TM gap above band 1 of a hexagonal photonic crystal of round rods, with plane group p6mm

Light in the plane of an infinite crystal obeys −∇²E = (2πν)² εE, for the field perpendicular to the plane, where ν is 1 over the vacuum wavelength. The cell is spanned by two unit vectors 120° apart. With centres in fractional coordinates, ε = 9 in a disc of radius 0.2 centred at (0, 0); and ε = 1 elsewhere. Bound max ν₁(k) and min ν₂(k) over the Brillouin zone.

Bounds, including that on |k|, are rounded outwards (lower ones down, upper ones up). So are the percentages that bound gap/midgap, which come from the printed bounds on ν.

Wave vectors are listed in the reciprocal basis, so exp(2πi G·r) is periodic for integers G = (h, j), and |G|² = (4/3)[h² + hj + j²]. The discs fill f = π×0.2²/(√3/2) ≈ 0.1451 of the cell. So ε has mean 2.161 and Fourier coefficients 8 × f F S, where F = 2J₁(x)/x at x = 2π|G| × radius, and S is the mean of exp(−2πi G·r) over the centres. These are the first few, with each entry calculated from unrounded values:

G | G² | x | F | S | coefficient
(1, 0) | 4/3 | 1.45 | 0.759 | 1 | 0.881
(1, 1) | 4 | 2.51 | 0.393 | 1 | 0.456
(2, 0) | 16/3 | 2.90 | 0.258 | 1 | 0.300
(2, 1) | 28/3 | 3.84 | −0.002 | 1 | −0.002
(3, 0) | 12 | 4.35 | −0.087 | 1 | −0.101
(2, 2) | 16 | 5.03 | −0.131 | 1 | −0.153
(3, 1) | 52/3 | 5.23 | −0.132 | 1 | −0.153

Write [g] for a function's matrix in the kept plane waves. Ritz's method, with [ε], gives upper bounds. By Cauchy–Schwarz, multiplication by a positive g is at least the operator that is [1/g]⁻¹ on those waves and 0 on the rest. Apply that to g = c − ε, with a constant c > 9. The omitted waves then decouple and see ε = c. So replacing [ε] by c − [1/g]⁻¹ gives lower bounds, so long as each omitted wave has |k + G|² ≥ cν².

For example, at k = (1/2, 0) keep the two waves with |k + G|² = 1/3, the next having 1. The better standing wave puts 0.1451 + 0.1101 of its square in the discs, so ν₁² ≤ (1/3)/(0.2552×9 + 0.7448×1), or ν₁ ≤ 0.332. For ν = 0.265, c ≈ 14.24, and the replacement's larger eigenvalue is c − 1/(0.2552×0.19084 + 0.7448×0.075529) ≈ 4.712, at most |k|²/ν² ≈ 4.747. So ν₁ ≥ 0.265 there.

Symmetry and time reversal leave 1/12 of the zone, a triangle with corners Γ = (0, 0), M = (1/2, 0) and K = (1/3, 1/3). There |k| ≤ 0.667, so c = (least omitted |G| − 0.667)²/0.68², rounded down, serves up to ν = 0.68. Where a coarse search puts the edges:

waves | next G² | c | ν₁ at K | ν₂ at M | time
13 | 16/3 | 5.83 | ≤ 0.317, no lower bound | ≤ 0.494, no lower bound | 4 ms
43 | 52/3 | 26.4 | [0.3091, 0.3135] | [0.4739, 0.4812] | 8 ms
121 | 48 | 84.7 | [0.31257, 0.31323] | [0.4793, 0.4805] | 33 ms
349 | 388/3 | 247 | [0.31306, 0.31320] | [0.48011, 0.48033] | 0.4 s

With 349 waves, the symmetry points and corners have:

k | vacuum ν² | ν₁ | ν₂
Γ | 0, 4/3 (×6) | [0.000, 0.001] | [0.632, 0.633]
M | 1/3 (×2) | [0.297, 0.298] | [0.480, 0.481]
K | 4/9 (×3) | [0.313, 0.314] | [0.536, 0.537]

The quadratic form is convex in k. So on a triangle, the top Ritz value in the centre's lowest state is greatest at a corner, and bounds ν₁ from above. Five triangles give ν₁ ≤ 0.3414:

corners | its ν there
Γ, (1/4, 0), (1/6, 1/6) | 0.0270, 0.1910, 0.2201
(1/6, 1/6), (1/3, 1/12), (1/4, 1/4) | 0.2213, 0.2686, 0.2963
(1/4, 0), M, (1/6, 1/6) | 0.1967, 0.3414, 0.2181
(1/4, 1/4), (1/3, 1/12), K | 0.2916, 0.2796, 0.3366
(1/3, 1/12), M, K | 0.2852, 0.3041, 0.3329

For ν₂, take the lower-bound form, replace it by its tangent in k at the centre, and add a large penalty, of rank one, on its own lowest state there. The least eigenvalue is then at most ν₂², and concave in k, so it's least at a corner. Five triangles give ν₂ ≥ 0.4496:

corners | its ν there
Γ, (1/4, 0), (1/6, 1/6) | 0.6115, 0.5374, 0.5246
(1/6, 1/6), (1/3, 1/12), K | 0.5154, 0.4965, 0.4943
(1/4, 0), (1/3, 1/12), (1/6, 1/6) | 0.5382, 0.4962, 0.5307
(1/4, 0), M, (1/3, 1/12) | 0.5255, 0.4496, 0.5018
(1/3, 1/12), M, K | 0.4872, 0.4642, 0.5068

Now bisect the worst cell repeatedly, each half keeping its parent's bound if that is better.

triangles | max ν₁ ≤ | min ν₂ ≥ | gap/midgap ≥ | time
1 + 1 | 0.3864 | 0.4260 | 9.7% | 0.1 s
5 + 5 | 0.3414 | 0.4496 | 27.3% | 0.7 s
20 + 20 | 0.3138 | 0.4799 | 41.8% | 3.1 s
80 + 80 | 0.3132 | 0.4801 | 42.0% | 11 s

So 0.3132 < ν < 0.4801 has no TM mode. Conversely ν₁ ≥ 0.31306 at K and ν₂ ≤ 0.48033 at M, which encloses both edges and limits the ratio to 42.2%. Before rounding, the cutoff's uncertainty in those two levels makes up nearly all of the enclosures' combined width. Those two Ritz states hold 91% and 46% of their electric energy where ε = 9.

TE modes fill this gap: band 1 runs from 0 at Γ to above 0.537 at K.

With 151 waves and other sizes:

radius | max ν₁ | min ν₂
0.17 | [0.340, 0.342] | [0.519, 0.521]
0.19 | [0.321, 0.322] | [0.493, 0.495]
0.21 | [0.304, 0.306] | [0.464, 0.467]
0.23 | [0.290, 0.292] | [0.436, 0.438]

Raising ε anywhere lowers every frequency, so 0.342 < ν < 0.436 stays free of TM modes even if each radius errs independently by up to 0.03.